A moment bootstrap for the spinless t–V model on the face-centred cubic lattice at n = 1/2

Spinless fermions move on an infinite three-dimensional lattice. The bond vectors, in the lattice basis, are (1,0,0), (0,1,0), (0,0,1), (1,0,−1), (1,−1,0), (0,1,−1). Each site has twelve bonds.

  H = Σ_bonds [−t T_ij + V q_i q_j],

with T_ij = c†_i c_j + h.c. and q_i = n_i − ½. Here t = 1 and V = 1. There are n = 1/2 fermions per site, and e is the ground-state energy per site. Which families of operators raise the lower bound on e most?

Bounds on e are rounded outwards (lower ones down, upper ones up), and a tiny safety margin can shift even round values. Gaps and percentages come from the rounded bounds.

For any operators O_a, the matrix ⟨O_a† O_b⟩ is positive semidefinite. The expectation values (moments) of a ground state averaged over the symmetries of H obey this. So the least energy of all symmetric moments that do, and that have the given density, is a lower bound, which a sum of squares certifies. Sites are named by position, so 100 is the site at (1,0,0). The equation of motion
  [c(111), H] = −[c(011) + c(012) + c(021) + c(101) + c(102) + c(110) + c(112) + c(120) + c(121) + c(201) + c(210) + c(211)] + [q(011) + q(012) + q(021) + q(101) + q(102) + q(110) + q(112) + q(120) + q(121) + q(201) + q(210) + q(211)] c(111)
suggests which O to try.

Positive density matrices on single bonds, kept throughout, give e ≥ −7.5001. At that optimum the amplitudes g = ⟨c†_i c_j⟩ around a site have Σg² = 12 × 0.500² ≈ 3.000, above Pauli's limit ⟨n⟩(1 − ⟨n⟩) = 0.500 × 0.500 ≈ 0.250. Operators are taken from windows: those of radius 0 to 2, counted in bonds, around the site 000 hold 1, 13 and 55 sites. Taking as O every c_i and c†_i in the largest window gives −2.9352. With windows of radius 0, 1 and 2 this bound is −7.5001, −3.2321 and −2.9352.

Upper bounds come from trial states. Uncorrelated sites, filled at random, have energy 0. A Hartree–Fock state with about equal densities on all sites gives e ≤ −1.3779. Separate rods holding 11/18 of the bonds, in matrix-product states of bond dimension 50, give e ≤ −1.0959. A gap is the distance from a lower bound to −1.3779, relative to the energy 1.3779 gained over the uncorrelated sites.

Each round now tries every remaining family and keeps the best. One-site operators fill the window of radius 2, and the others that of radius 1, which has 36 bonds. Here a pair i, j is a bond; l is two bonds from i. Adjoints are included. The 7-site ρ is the density matrix of the sites 001 002 010 011 100 101 110. Each entry is the rise of the rounded lower bound, in percent of the distance 1.5573 from −2.9352 to the upper bound, and 0 stands for anything under 0.05.
family | new moments at first | round 1 | round 2
{n_i, c†_i c_j} | 57 | 72.3 | 2.6
c_i c_j | 15 | 56.8 | 0
q_i c_j | 78 | 81.5 | kept
q_i q_j | 16 | 64.2 | 0
c†_i c_l | 43 | 0 | 0
c_i c_l | 29 | 0 | 0
q_i c_l | 126 | 62.6 | 3.9
7-site ρ | 260 | 72.2 | 1.0
Most of what 7-site ρ offered in round 1 is also supplied by q_i c_j. Most of what {n_i, c†_i c_j} offered in round 1 is also supplied by q_i c_j.

In the ladder each row adds to those above it. The last columns are some uncertified means at one optimum. Sums and limits use their unrounded values.
added | moments | largest matrix | seconds for this solve alone | lower bound | gap | T_ij | q_i q_j | Σg² | Pauli's limit
bonds only | 3 | 2 | <0.1 | −7.5001 | 444% | 1.000 | −0.250 | 3.000 | 0.250
c_i | 17 | 55 | <0.1 | −2.9352 | 113% | 0.239 | −0.250 | 0.172 | 0.250
q_i c_j | 95 | 127 | 0.5 | −1.6653 | 21% | 0.228 | −0.049 | 0.156 | 0.250
q_i c_l | 218 | 211 | 3 | −1.6041 | 16% | 0.228 | −0.040 | 0.156 | 0.250
all the others at once | 518 | 248 | 6 | −1.6021 | 16% | 0.228 | −0.039 | 0.156 | 0.250

From the bound −1.6041 after round 2, leaving out c_i costs 0.4535; q_i c_j costs 0.3557; q_i c_l costs 0.0612.

The gap 0.2242 of the best bound splits among the terms of H by the difference of their uncertified means:
term | coefficient per site | mean in the bound | in the best trial state | part of the gap
T_ij | −6 | 0.2284 | 0.2178 | 0.064
q_i q_j | 6 | −0.0386 | −0.0119 | 0.160

Result: −1.6021 ≤ e ≤ −1.3779, a gap of 16%.